Driven two-mode Jaynes–Cummings model: bounds on ⟨a†a⟩

A doublet (σz = ±1, σ₊ = σ₋† = |↑⟩⟨↓|) couples to untruncated oscillators a and b. In units of a's quantum,
H = a†a + 1.25b†b + 1.5σz + 0.2(abσ₊ + a†b†σ₋) + 1.5(σ₊ + σ₋).
Enclose ⟨a†a⟩ in the lowest of the states that H connects to |0,1,↓⟩ (no quanta in a, one in b).

Bounds are rounded outwards (lower ones down, upper ones up), and pivots are rounded down. Widths come from the printed numbers.

abσ₊ annihilates |0,1,↓⟩, and σ₊ and a†b†σ₋ alternately generate |0,1,↓⟩, |0,1,↑⟩, |1,2,↓⟩, |1,2,↑⟩, |2,3,↓⟩, …. In this chain d(n) = ⟨n|H|n⟩ and β(n) = ⟨n−1|H|n⟩², counting sites from 0.
|j,j+1,↓⟩: d(2j) = j + 1.25(j+1) − 1.5 = 2.25j − 0.25, β(2j) = 0.04j(j+1).
|j,j+1,↑⟩: d(2j+1) = j + 1.25(j+1) + 1.5 = 2.25j + 2.75, β(2j+1) = 2.25.
Thus d = −0.25, 2.75, 2, 5, 4.25, 7.25, 6.5, 9.5, … and β = 0, 2.25, 0.08, 2.25, 0.24, 2.25, 0.48, 2.25, ….

The lowest state is a trial state for H + εa†a, whose lowest level therefore obeys E(ε) ≤ E(0) + ε⟨a†a⟩. So E(0) is needed from above, and E(±ε) from below. The state ψ = (100, −42, 5, −1) has Σψ² = 11790 and Σdψ² = −2500 + 4851 + 50 + 5 = 2406, and the links subtract 2(4200√2.25 + 210√0.08 + 5√2.25) ≥ 12733.7, so ⟨H⟩ ≤ (2406 − 12733.7)/11790 ≤ −0.8759. Its own value of a†a, (25 + 1)/11790 ≈ 0.00221, is no bound.

For ε = 0.05, d(2j) = 2.3j − 0.25 and d(2j+1) = 2.3j + 2.75. For any weight q > 0, a link can lower the energy by at most qψ(n)² + (β/q)ψ(n−1)², by a completed square. So H ≥ diag R, with R(n) = d(n) − q(n) − β(n+1)/q(n+1) and q(0) = 0. The weights q(2j) = j+1 and q(2j+1) = 5 give, for n ≥ 1,
R(2j) = 2.3j − 0.25 − (j+1) − 0.45 = 1.3j − 1.7,
R(2j+1) = 2.3j + 2.75 − 5 − 0.04(j+1) = 2.26j − 2.29.
Beyond site 3, R(n) ≥ R(4) = 0.9 ≥ x = −0.8761, so there the pivots of H − x, eliminated inwards by p(n) = d(n) − x − β(n+1)/p(n+1), are at least q(n). From q(4) = 3, rounding down:
p(3): 5.9261 − 0.24/3 → 5.8461
p(2): 2.9261 − 2.25/5.8461 → 2.5412
p(1): 3.6261 − 0.08/2.5412 → 3.5946
p(0): 0.6261 − 2.25/3.5946 → 0.0001
All are positive, so E(0.05) ≥ −0.8761.

For ε = −0.05, d(2j) = 2.2j − 0.25 and d(2j+1) = 2.2j + 2.75. The same q gives R(2j) = 1.2j − 1.7 and R(2j+1) = 2.16j − 2.29. Beyond site 3, R(n) ≥ R(4) = 0.7 ≥ x = −0.8763, and from q(4) = 3:
p(3): 5.8263 − 0.24/3 → 5.7463
p(2): 2.8263 − 2.25/5.7463 → 2.4347
p(1): 3.6263 − 0.08/2.4347 → 3.5934
p(0): 0.6263 − 2.25/3.5934 → 0.0001
So E(−0.05) ≥ −0.8763.

Hence ⟨a†a⟩ ≥ (−0.8761 + 0.8759)/0.05 = −0.004 (which is trivial) and ⟨a†a⟩ ≤ (−0.8759 + 0.8763)/0.05 = 0.008. With more digits in the energies, and ⟨a†a⟩ ≈ 0.00204 as the scale:
last site kept | ε | lower | upper | width/⟨a†a⟩
1 | ±0.1 | −0.06 | 0.06 | 59
1 | ±0.01 | −0.60 | 0.60 | 588
1 | ±0.001 | −6.0 | 6.0 | 5882
3 | ±0.1 | 0.00185 | 0.00224 | 0.19
3 | ±0.01 | 0.0010 | 0.0031 | 1.0
3 | ±0.001 | −0.009 | 0.013 | 11
6 | ±0.1 | 0.00195 | 0.00214 | 0.093
6 | ±0.01 | 0.002030 | 0.002049 | 0.0093
6 | ±0.001 | 0.0020386 | 0.0020410 | 0.0012

The curvature −E″(0) ≈ 0.0018 adds about 0.0018|ε| to the width at small ε, while errors in the energies are divided by |ε|. From the row with last site 6 and ε = ±0.001, 0.0020386 ≤ ⟨a†a⟩ ≤ 0.0020410.